Casimir bounds for spins 1/2 and 2 on a heptagonal bipyramid

Sites 1…7 have spin s = 2; sites 8, 9 have spin s = 1/2. H = Σ J Sᵢ·Sⱼ over 21 bonds:
J = 3 on 1–2, 1–7, 2–3, 3–4, 4–5, 5–6, 6–7
J = 1 on 1–8, 1–9, 2–8, 2–9, 3–8, 3–9, 4–8, 4–9, 5–8, 5–9, 6–8, 6–9, 7–8, 7–9
Bound E₀, the lowest of its 312,500 energies, by splitting H into solvable pieces.

Bounds are rounded outwards (lower ones down, upper ones up). Gaps, the slack and its shares come from the printed numbers.

If H is a sum of pieces, E₀ is at least the sum of their lowest eigenvalues. S(A) sums the spins on the sites A, so S(A)² = Σ s(s+1) + 2Σ Sᵢ·Sⱼ. Two such spins of sizes a and b, coupled to c (written a ⊗ b → c), have S(A)·S(B) = [c(c+1) − a(a+1) − b(b+1)]/2. Images are under the 28 symmetries generated by (2 7)(3 6)(4 5), (8 9) and (1 2 3 4 5 6 7).

Minimizing each bond, E₀ ≥ −7×3×2×(2 + 1) − 14×(1/2)×(2 + 1) = −147. That would need S₁·S(2,7,8,9) = −2×6 − 2×1.5 = −15, below its minimum −12.

A star is a site with some of its neighbours. A linear program shares the couplings among stars:
  S₁·S(2,7,8,9) ≥ −2×(5 + 1) = −12 [7 images]
  0.5 S₁·S(2,7) ≥ −0.5×2×(4 + 1) = −5; likewise S₂·S(1,3), S₃·S(2,4), S₄·S(3,5), S₅·S(4,6), S₆·S(5,7) and S₇·S(1,6)
Pairs in several pieces get their full J: 2×1 + 2×0.5 = 3 on 1–2 (and pairs equivalent by symmetry). So E₀ ≥ −7×12 − 7×5 = −119. No weights do better: ⟨Sᵢ·Sⱼ⟩ = −5 on 1–2, 1–7, 2–3, 3–4, 4–5, 5–6, 6–7; −1 on 1–8, 1–9, 2–8, 2–9, 3–8, 3–9, 4–8, 4–9, 5–8, 5–9, 6–8, 6–9, 7–8, 7–9 obeys all such inequalities at this energy. But it makes S(1,2,8)² = 12.75 + 2×(−5 − 2×1) = −1.25, below its minimum 0.75.

Adding triangles:
  S₁·S(2,7) ≥ −2×(4 + 1) = −10; likewise S₂·S(1,3), S₃·S(2,4), S₄·S(3,5), S₅·S(4,6), S₆·S(5,7) and S₇·S(1,6)
  0.25 S(1,2,8)² ≥ 0.25×(1/2)×(3/2) = 0.1875 [14 images]
Pairs in several pieces get their full J: 2×1 + 2×0.5 = 3 on 1–2; 2×0.5 = 1 on 1–8 (and pairs equivalent by symmetry). Subtract the squares' s(s+1) terms, 7×6 + 3.5×0.75 = 44.625. So E₀ ≥ −7×10 + 14×0.1875 − 44.625 = −112. Bicliques such as S(8,9)·S(1…7) gain nothing.

S(A)², S(B)² and S(A)·S(B) commute, so mixed pieces are solvable too, bonded or not:
  (1/36) S(1…8)² ≥ (1/36)×(1/2)×(3/2) = 1/48; likewise S(1…7,9)²
  −(8/27) S₁·S(3,4,5,6) + (4/27) S(3,4,5,6)² is least at 2 ⊗ 2 → 4: −(8/27)×4 + (4/27)×6 = −8/27 [7 images]
  (1/2) S₁·S(2,7,8) + (1/9) S(2,7,8)² is least at 2 ⊗ 9/2 → 5/2: (1/2)×(−11) + (1/9)×(99/4) = −11/4 [14 images]
  −(5/18) S₁·S(3,6) + (5/54) S(3,6)² is least at 2 ⊗ 3 → 5: −(5/18)×6 + (5/54)×12 = −5/9 [7 images]
Pairs in several pieces get their full J: 4×1/2 + 3×8/27 + 2×1/18 = 3 on 1–2; 2×8/27 + 2×2/9 + 2×1/18 − 2×5/18 − 2×8/27 = 0 on 1–3; 8/27 + 5/27 + 2×1/18 − 2×8/27 = 0 on 1–4; 1/2 + 2×2/9 + 1/18 = 1 on 1–8 (and pairs equivalent by symmetry). Subtract the squares' s(s+1) terms, (161/18)×6 + (29/18)×(3/4) = 439/8. So E₀ ≥ 2×1/48 − 7×8/27 − 14×11/4 − 7×5/9 − 439/8 = −2681/27.

Any state's mean energy bounds E₀ from above. A collinear state with 2, 3, 5, 7 down frustrates 1–8, 1–9, 2–3, 4–8, 4–9, 6–8, 6–9 and gives −6×12 − 8×1 + 6×1 + 12 = −62. In a coupled state Sᵢ acts as gᵢS(A) (projection theorem), with g = 1 at first. Joining A to B adds the energy K times the product S(A)·S(B), where K = Σ J gᵢgⱼ over the bonds between them:
  Align S(1,8,9) to 3: g = 1/6 for s = 1/2 and 2/3 for s = 2, inner bonds 2×1×1 = 2.
  S(1,8,9) with S₇, 3 ⊗ 2 → 1: product (2 − 12 − 6)/2 = −8, K = 3×(2/3) + 2×1×(1/6) = 7/3, energy −56/3; g scales by (12 − 8)/2 = 2 and −1.
  S(1,7,8,9) with S₂, 1 ⊗ 2 → 1: product (2 − 2 − 6)/2 = −3, K = 3×(4/3) + 2×1×(1/3) = 14/3, energy −14; g scales by (2 − 3)/2 = −1/2 and 3/2.
  S(1,2,7,8,9) with S₃, 1 ⊗ 2 → 1: product (2 − 2 − 6)/2 = −3, K = 3×(3/2) + 2×1×(−1/6) = 25/6, energy −12.5; g scales by (2 − 3)/2 = −1/2 and 3/2.
  S(1,2,3,7,8,9) with S₄, 1 ⊗ 2 → 1: product (2 − 2 − 6)/2 = −3, K = 3×(3/2) + 2×1×(1/12) = 14/3, energy −14; g scales by (2 − 3)/2 = −1/2 and 3/2.
  S(1,2,3,4,7,8,9) with S₆, 1 ⊗ 2 → 3: product (12 − 2 − 6)/2 = 2, K = 3×(1/8) + 2×1×(−1/24) = 7/24, energy 7/12; g scales by (2 + 2)/12 = 1/3 and 2/3.
  S(1,2,3,4,6,7,8,9) with S₅, 3 ⊗ 2 → 1: product (2 − 12 − 6)/2 = −8, K = 3×(1/2) + 3×(2/3) + 2×1×(−1/72) = 125/36, energy −250/9.
So E₀ ≤ 2 − 56/3 − 2×14 − 12.5 + 7/12 − 250/9 = −3037/36, with S = 1.

method | certified E₀ | relative gap to −94.972
21 bonds | ≥ −147.000 | 55%
+ 317 stars | ≥ −119.000 | 25%
+ 14 triangles | ≥ −112.000 | 18%
+ 141 bicliques | ≥ −112.000 | 18%
30 pieces as above | ≥ −99.297 | 4.6%
SDP, ⟨O†O⟩ ≥ 0 for O linear in the spins (5 moments, <0.1 s) | ≥ −114.443 | 21%
SDP, O quadratic (48 moments, 0.1 s) | ≥ −96.007 | 1.1%
collinear | ≤ −62.000 | 35%
coupled | ≤ −84.361 | 11%
matrix-product state (37 multiplets kept, S = 0, 0.9 s) | ≤ −94.972 | 0

Uncertified ⟨Sᵢ·Sⱼ⟩, averaged over images, in the matrix-product state (coupled state in brackets): −4.52 (−3.92) on 1–2, 0.00 (−0.15) on 1–8. The last split's slack, −94.972 + 99.297 = 4.325, divides among its pieces by how far their means in that state (from unrounded correlations) exceed their minima:
piece | mean | minimum | share with images
0.5 S₁·S(2,7,8) + (1/9) S(2,7,8)² | −2.58 | −2.75 | 55%
−(5/18) S₁·S(3,6) + (5/54) S(3,6)² | −0.36 | −5/9 | 32%
−(8/27) S₁·S(3,4,5,6) + (4/27) S(3,4,5,6)² | −0.215 | −8/27 | 13%
(1/36) S(1…8)² | 1/48 | 1/48 | 0%